He⁺ at 1 bohr from a metal: a lower bound from the local energy, built term by term

An electron is kept in z > 0 by a hard wall, and is at distance b from a nucleus B of charge 2, fixed on the z axis at z = 1. Its distance from B's mirror image A is a. The medium behind the wall gives each charge an image of −1 times that charge. E is the ground-state energy. In atomic units, without the constant Coulomb energy between A and B,
  H = −∇²/2 + V, with V = 2/a − 2/b − 1/(4z).
A large variational calculation gives E ≈ −1.18243 (computed), and the continuum starts at −0.03125. The task is to prove a lower bound without a basis set.

The configurations are 0 ≤ a − b ≤ 2 ≤ a + b. Let c = (a² + b² − 4)/(2ab), the cosine of the angle between the directions to A and B. Also z = (a² − b²)/4. The lowest state is unique and has no nodes, so it is a function of a and b. With Δ = ∇²,
  |∇a|² = 1, |∇b|² = 1, ∇a·∇b = c, Δa = 2/a, Δb = 2/b.

The local energy of φ = exp(−S) is
  W = Hφ/φ = V + ΔS/2 − |∇S|²/2.
For any state ψ of this form, integration by parts gives ⟨ψ|H − W|ψ⟩ = ∫|∇ψ − ψ∇φ/φ|²/2 ≥ 0, so E ≥ inf W (Barta's inequality). Here S must be finite inside the region. It may have cusps, but no kink across a surface, which would add a delta function to W. W is concave in the coefficients of S, so optimizing them is a convex problem with one constraint for each configuration, and only a few constraints are active. Adding a multiple of f to S changes W at the rate Δf/2 − ∇S·∇f. It can raise the best bound by at most its coefficient times the sum of these rates, weighted by the active constraints' Lagrange multipliers. Limits are for ε → 0⁺. Where W diverges, the constraint is that its leading coefficient is not negative, and the rates are those of that coefficient. The rates use the printed coefficients. Multipliers and optimized values are only computed. The multipliers add up to 1, apart from those where W diverges, and negligible ones are left out. “Proved” means that W ≥ the bound, with its denominators cleared, was verified rigorously for all configurations by Bernstein subdivision. Proved bounds are rounded down, and the gaps and their percentages come from the bounds and E as printed.

Start with S = αb + βa + γ ln(a² − b²), for which
  W = (β + 2)/a + (α − 2)/b − 1/(4z) − 2γa²/(a² − b²)² − 2γb²/(a² − b²)² + 4γabc/(a² − b²)² − (β + 2γa/(a² − b²))²/2 − (α − 2γb/(a² − b²))²/2 − c(α − 2γb/(a² − b²))(β + 2γa/(a² − b²)).
With γ = −0.14, β = −0.13 and α = 2, E ≥ −2.01 is proved, which leaves a gap of 0.83 to the computed E.
At the optimum, the active constraints are:
  (1) a = 1/ε + 1 + 0.485ε, b = 1/ε + 1 − 0.485ε (far away): W → −α²/2 − αβ − β²/2 − 20000γ²/9409 − 20000γ/9409 − 50/97, multiplier 0.65
  (2) a = 1.255, b = 0.745 (between A and B): multiplier 0.35
  (3) a = 2 + ε, b = ε (at B): εW → α − 2, multiplier 1.7
Constraint (2) lies on a = 1 + 0.5ℓ, b = 1 − 0.5ℓ for some ℓ, where
  W = −γ(2 + ℓ)²/(8ℓ²) − γ(4 − ℓ²)/(4ℓ²) − γ(2 − ℓ)²/(8ℓ²) − 1/(2ℓ) + 2(β + 2)/(2 + ℓ) + 2(α − 2)/(2 − ℓ) − (0.5γ(2 + ℓ)/ℓ + 0.5γ(2 − ℓ)/ℓ − α + β)²/2.

Each new term comes from a scan of simple ones, with constants sized from the variational wave function. Every candidate in turn is added, with all the coefficients roughly optimized, and one is picked by how much of the gap it closes, with a penalty for a long Δf. The other candidates shown are sampled afterwards, favouring those that gain, but leaving out any that beat it or nearly tie. Pairs of the candidates shown are tried too, though some may be skipped. A pair is kept only if it looks clearly better than those tried that include the term picked and have no tiny coefficient. The search also tries dropping a term that it added earlier, or changing any constant in it. These tries are reported only when they are adopted.

Round 1. About 55 candidates are tried for a term δf, including these:
  f = ln(a + b), Δf = 2/(a(a + b)) + 2/(b(a + b)) − 2(1 + c)/(a + b)².
  f = ln(2 + b), Δf = 2/(b(2 + b)) − 1/(2 + b)².
  f = ln(a), Δf = 1/a².
  f = ln(2 + a²), Δf = 6/(2 + a²) − 4a²/(2 + a²)².
With all the coefficients optimized again:
  f | rates at (1), (2), (3) | weighted sum | best δ | bound
  ln(a + b) | 0, 1.1, 0.5 | 1.2 | 0.70 | −1.39
  ln(2 + b) | 0, −0.55, 0.5 | 0.66 | 1.4 | −1.38
  ln(a) | 0, 2.5, 0 | 0.88 | 0.61 | −1.62
  ln(2 + a²) | 0, 2.5, 0 | 0.88 | 0.99 | −1.63
Keep ln(2 + b), so that S = αb + βa + γ ln(a² − b²) + δ ln(2 + b).
With δ = 1.4, γ = −0.2, β = 0.13 and α = 1.37, E ≥ −1.386 is proved, which leaves a gap of 0.20.
At the optimum, the active constraints are:
  (1) a = 2.78, b = 0.78 (on the axis): multiplier 0.56
  (2) a = 1.71, b = 0.29 (between A and B): multiplier 0.36
  (3) a = 10.51, b = 10.38: multiplier 0.08
Constraint (1) lies on a = 2 + b, where
  W = (α − 2)/b − 1/(4(1 + b)) + δ/(b(2 + b)) + (β + 2)/(2 + b) − δ/(2(2 + b)²) − 2γ(2 + b)²/(4 + 4b)² + 4γb(2 + b)/(4 + 4b)² − 2γb²/(4 + 4b)² − (α + β + δ/(2 + b) + 2γ(2 + b)/(4 + 4b) − 2γb/(4 + 4b))²/2.

Round 2. About 50 candidates are tried for a term ηf, including these:
  f = (a − b)², Δf = 12 − 4a/b − 4b/a − 4c.
  f = ln(3 + a + b), Δf = 2/(a(3 + a + b)) + 2/(b(3 + a + b)) − 2(1 + c)/(3 + a + b)².
  f = (a − b)⁶, Δf = 12(a − b)⁵/a − 12(a − b)⁵/b + 60(1 − c)(a − b)⁴.
  f = ln(0.3 + b), Δf = 2/(b(0.3 + b)) − 1/(0.3 + b)².
  f = a² − b², Δf = 0.
  f = b²/a², Δf = 6/a² + 2b²/a⁴ − 8bc/a³.
  f = ln(a).
With all the coefficients optimized again:
  f | rates at (1), (2), (3) | weighted sum | best η | bound
  (a − b)² | −3.7, 8.0, 0.057 | 0.81 | 0.014 | −1.370
  ln(3 + a + b) | −0.37, 0.81, −0.13 | 0.074 | 1.6 | −1.305
  (a − b)⁶ | −177, 293, 0.000174 | 6.4 | no gain (meaning under about 1% of what is left to gain)
  ln(0.3 + b) | −0.99, 0.79, −0.15 | −0.28 | −0.044 | −1.369
  a² − b² | −7.6, 8.5, 1.3 | −1.1 | −0.077 | −1.342
  b²/a² | −0.021, 0.77, −0.018 | 0.26 | 0.20 | −1.335
  ln(a) | −0.62, 1.4, −0.14 | 0.15 | 1.0 | −1.292
Some of their pairs, including the one that looked best, as ηf + ζg:
  f | g | best η, ζ | bound
  (a − b)² | ln(a) | −0.0065, 1.0 | −1.292
  ln(0.3 + b) | ln(a) | −0.077, 1.0 | −1.280
  (a − b)² | ln(3 + a + b) | −0.059, 3.8 | −1.257
  (a − b)² | b²/a² | −0.027, 0.36 | −1.333
Keep (a − b)² and ln(3 + a + b), so that S = αb + βa + γ ln(a² − b²) + δ ln(2 + b) + η(a − b)² + ζ ln(3 + a + b).
With ζ = 3.7, η = −0.06, δ = 0.5, γ = −0.68, β = 0.05 and α = 0.81, E ≥ −1.26 is proved, which leaves a gap of 0.078.
At the optimum, the active constraints are:
  (1) a = 2.41, b = 0.58: multiplier 0.59
  (2) a = 2.08, b = 1.59: multiplier 0.23
  (3) a = 1.795, b = 0.205 (between A and B): multiplier 0.18

Round 3. About 30 candidates are tried for a term κf, including these:
  f = b(a − b)², Δf = 2a²/b − 12a − 4b²/a + 18b + 4ac − 8bc.
  f = a² − b².
  f = b/a, Δf = 2/(ab) − 2c/a².
  f = (a − b)²/(1 + (a − b)²), Δf = 2(4 − 15a² + 30ab − 15b² + a⁴ − 4a³b + 6a²b² − 4ab³ + b⁴)/(ab(1 + a² − 2ab + b²)³).
  f = b²/a, Δf = 6/a − 4bc/a².
  f = (a − b)⁶.
With all the coefficients optimized again:
  f | rates at (1), (2), (3) | weighted sum | best κ | bound
  b(a − b)² | −2.8, 4.0, 1.3 | −0.50 | −0.059 | −1.236
  a² − b² | −4.4, 6.7, 8.9 | 0.55 | 0.070 | −1.243
  b/a | −0.0554, −0.853, 1.65 | 0.068 | 0.33 | −1.243
  (a − b)²/(1 + (a − b)²) | −0.208, 1.45, −0.567 | 0.11 | 0.25 | −1.236
  b²/a | 0.27, −2.3, 1.3 | −0.14 | −0.29 | −1.229
  (a − b)⁶ | −22, 1.3, 390 | 58 | 0.00033 | −1.246
Some of their pairs, including the one that looked best, as κf + νg:
  f | g | best κ, ν | bound
  b(a − b)² | b²/a | −0.038, −0.14 | −1.226
  b/a | (a − b)²/(1 + (a − b)²) | 0.34, 0.27 | −1.217
  a² − b² | b²/a | 0.0035, −0.29 | −1.229
  b(a − b)² | b/a | −0.049, 0.15 | −1.229
Keep b/a and (a − b)²/(1 + (a − b)²), so that S = αb + βa + γ ln(a² − b²) + δ ln(2 + b) + η(a − b)² + ζ ln(3 + a + b) + κb/a + ν(a − b)²/(1 + (a − b)²).
With ν = 0.3, κ = 0.4, ζ = 3.1, η = −0.042, δ = 0.04, γ = −0.716, β = 0.084 and α = 1.0404, E ≥ −1.218 is proved, which leaves a gap of 0.036.

So far, S = 1.0404b + 0.084a − 0.716 ln(a² − b²) + 0.04 ln(2 + b) − 0.042(a − b)² + 3.1 ln(3 + a + b) + 0.4b/a + 0.3(a − b)²/(1 + (a − b)²)
gives E ≥ −1.218. The gap is 4.3% of the first one, and 3.1% of the binding energy. Optimized, all the terms give −1.217, and leaving out one that was added earlier would give:
  without ln(2 + b): −1.218
  without (a − b)²: −1.241
  without ln(3 + a + b): −1.283
  without b/a: −1.236

The search went further. Those steps are left out, as each gained little or was not proved, but they did lead to a better bound. The best one proved is E ≥ −1.215, which leaves a gap of 0.033, and comes from
  S = 1.071b + 0.111a − 0.705 ln(a² − b²) − 0.045(a − b)² + 3 ln(3 + a + b) + 0.4b/a + 0.27(a − b)²/(1 + (a − b)²) − 0.02b²/(1 + b²).